41 spin-polarized electrons in a three-dimensional parabolic dot

N = 41 spin-polarized electrons have H = Σ½(pᵢ² + rᵢ²) + ΣV(rᵢⱼ) on ℝ³, in oscillator units, with V = 2/r for each of 820 pair distances r. This is Hooke's atom with ω = 1/4 in atomic units. E is the ground-state energy.

Bounds are rounded outwards (lower ones down, upper ones up); a tiny safety margin can shift even round values. Gaps come from the printed numbers.

Filling shells gives 1 × 1.5 + 3 × 2.5 + 6 × 3.5 + 10 × 4.5 + 15 × 5.5 + 6 × 6.5 = 196.5 for V = 0, of which 195 is internal. Keeping fractions x of the internal kinetic energy and y of the trap leaves 195√(xy).

Tangent: convexity in r² gives 1/r ≥ 3/(2 × 4.7) − r²/(2 × 4.7³). Over 820 pairs that uses 41 × 2/4.7³ = 0.78981 of the trap, so E ≥ 1.5 + 195√0.21019 + 2460/4.7, at least 614.30.

Pairs: give them 0.15 of the kinetic energy and 0.84 of the trap, as 0.3p²/41 + 0.84r²/82 + 2/r each. Its levels are certified to be at least 0.6673 in odd states. So E ≥ 1.5 + 195√(0.85 × 0.16) + 820 × 0.6673 ≥ 620.59. Giving them everything, as Hall and Post do, yields 607.06.

Onsager: centre a countercharge 41 on the centre of mass, ρ = 0, filling a ball of radius 4.6. Its potential is at least 61.5(1 − ρ²/63.48)/4.6, and its self-energy is 1008.6/4.6. Spreading each electron in a ball of radius 4.6/∛41 costs at most 0.9∛41/4.6. As field energy is positive, ΣV + 0.84244 × ½Σρᵢ² ≥ 2 × (328.891 − 27.661) up to rounding, so E ≥ 1.5 + 195√0.15756 + 602.460, at least 681.36.

From above, average the C(21, 6) determinants of least quanta at internal frequency Ω. By relative quanta q, with 1/r in units of √(Ω/2π):
q | pairs | ⟨1/r⟩ | product
1 | 59547/256 | 4/3 | 310.141
3 | 19045/64 | 1 | 297.578
5 | 25977/128 | 5/6 | 169.121
7 | 4941/64 | 35/48 | 56.294
9 | 2475/256 | 21/32 | 6.345
The sum is 839.479, so the energy is 1.5 + 97.5(Ω + 1/Ω) + 669.807√Ω, and Ω = 0.39 gives E ≤ 707.82.

Relative to the shift 707.82 − 196.5, the gaps are 18% for the tangent, 17% for pairs and 5.2% for Onsager, so 681.36 ≤ E ≤ 707.82.

For other N:
N | free | tangent point | tangent bound | radius | Onsager | Ω | upper
20 | 75 | 3.8 | 189.76 | 3.75 | 203.56 | 0.48 | 214.21
40 | 190 | 4.65 | 589.93 | 4.6 | 653.60 | 0.4 | 679.28
42 | 203 | 4.7 | 639.12 | 4.65 | 709.56 | 0.39 | 736.80
82 | 489 | 5.75 | 1914.85 | 5.7 | 2177.28 | 0.32 | 2237.77